Ising network of five spins with a staggered mode

With Pauli matrices X, Y, Z, and no cut-off on the quanta, whose energy is the unit,
H = h + a†a + gV(a + a†), g = 0.5,
h = 0.25(X₁ + X₂ + X₃ + X₄ + X₅) − 0.5(Z₁Z₂ + Z₁Z₄ + Z₂Z₃ + Z₂Z₅ + Z₃Z₄ + Z₃Z₅ + Z₄Z₅),
V = Z₁ − Z₂ + Z₃ − Z₄ + Z₅.
Enclose the lowest energy E.

Bounds are rounded outwards (lower ones down, upper ones up). Gaps come from the printed numbers.

h has the lowest level −3.616. With |A|² = A†A, dropping |a + gV|² leaves h − 0.25V² ≥ −4.044, where
V² = 5 − 2(Z₁Z₂ − Z₁Z₃ + Z₁Z₄ − Z₁Z₅ + Z₂Z₃ − Z₂Z₄ + Z₂Z₅ + Z₃Z₄ − Z₃Z₅ + Z₄Z₅).
The bound ignores the commutators
C = [h, V] = −0.5i(Y₁ − Y₂ + Y₃ − Y₄ + Y₅),
D = [V, C] = −X₁ − X₂ − X₃ − X₄ − X₅,
C†C = 1.25 − 0.5(Y₁Y₂ − Y₁Y₃ + Y₁Y₄ − Y₁Y₅ + Y₂Y₃ − Y₂Y₄ + Y₂Y₅ + Y₃Y₄ − Y₃Y₅ + Y₄Y₅).

Eigenstates have ⟨[H, Va]⟩ = ⟨(C − V)a − gV²⟩ = 0. Adding cg times this and its adjoint turns the square into |a + g(1 − c)V − gcC|², and leaves h − g²[(1 + c²)V² − c(1 − c)D + c²C†C]. Its lowest level, a lower bound on E for any c, is at least −4.035 at c = 0.02, −4.031 at 0.03, −4.027 at 0.05, −4.033 at 0.1 and −4.072 at 0.15 (near the best of eleven values tried, 8 ms in all). For c = 0.05 the operator is
h − 0.250625V² + 0.011875D − 0.000625C†C = −1.25390625 + 0.238125(X₁ + X₂ + X₃ + X₄ + X₅) + 0.0003125(Y₁Y₂ − Y₁Y₃ + Y₁Y₄ − Y₁Y₅ + Y₂Y₃ − Y₂Y₄ + Y₂Y₅ + Y₃Y₄ − Y₃Y₅ + Y₄Y₅) + 0.00125(Z₁Z₂ + Z₁Z₄ + Z₂Z₃ + Z₂Z₅ + Z₃Z₄ + Z₄Z₅) − 0.50125(Z₁Z₃ + Z₁Z₅ + Z₂Z₄) − 1.00125Z₃Z₅.

The adiabatic bound works with the coordinate q = (a + a†)/2 instead. The zero-point energy of an oscillator of frequency κ gives a†a ≥ (1 − κ²)q² − (1 − κ)/2, and what is left can be minimized at each q. The lowest level of h + qV is concave in q, so it lies above its chords, and its slope is at most 5 in size. At q = 0, ±0.4, …, ±3.2 it is at least −3.616, −4.013, −4.434, −4.925, −5.913, −7.687, −9.623, −11.592, −13.574. With κ = 0.05 the worst piece is 2.191 − 4.9225q + 0.9975q² − 0.475, at q ≈ 2.467, so E ≥ −4.357. A finer and wider grid gives −4.356 at κ = 0.05, and a coherent state at q = 0.5 gives E ≤ −3.864.

Ritz gives −3.824 with 1 quantum, −3.870 with 2, −3.885 with 4, −3.890 with 8 and −3.91249 with 16. From below, E ≥ x if every 32×32 pivot Fₙ = h + n − x − (n + 1)g²VFₙ₊₁⁻¹V is positive, where a completed square shows Fₙ ≥ n/2 for large n. With that and Ritz at 33 quanta, E is in [−3.9130418, −3.9130417] (60 ms). Relative to the shift from h's level (≈ 0.297) the gaps are 44% (square), 38% (commutator) and 149% (adiabatic).

uncertified means | h | V² | D | C†C
lowest level at c = 0 | −1.02 | 12.10 | 2.15 | 0.60
at c = 0.05 | −0.83 | 12.87 | 2.07 | 0.60
Ritz state, with ⟨a†a⟩ ≈ 2.9 | −0.86 | 12.30 | 1.29 | 1.23

As g varies, with the lower bounds on the left:
g | square | commutator (c) | adiabatic (κ) | E | coherent state
0.125 | −3.634 | −3.633 (0.15) | −3.742 (0.88) | [−3.632, −3.631] | −3.629
0.25 | −3.687 | −3.683 (0.15) | −3.880 (0.75) | [−3.679, −3.678] | −3.674
0.375 | −3.783 | −3.771 (0.15) | −4.034 (0.6) | [−3.760, −3.759] | −3.751
0.5 | −4.044 | −4.027 (0.05) | −4.356 (0.05) | [−3.914, −3.913] | −3.864
0.75 | −11.608 | −11.608 (0.01) | −12.097 (0) | [−11.598, −11.597] | −11.596
1 | −22.523 | −22.523 (0) | −23.018 (0) | [−22.518, −22.517] | −22.517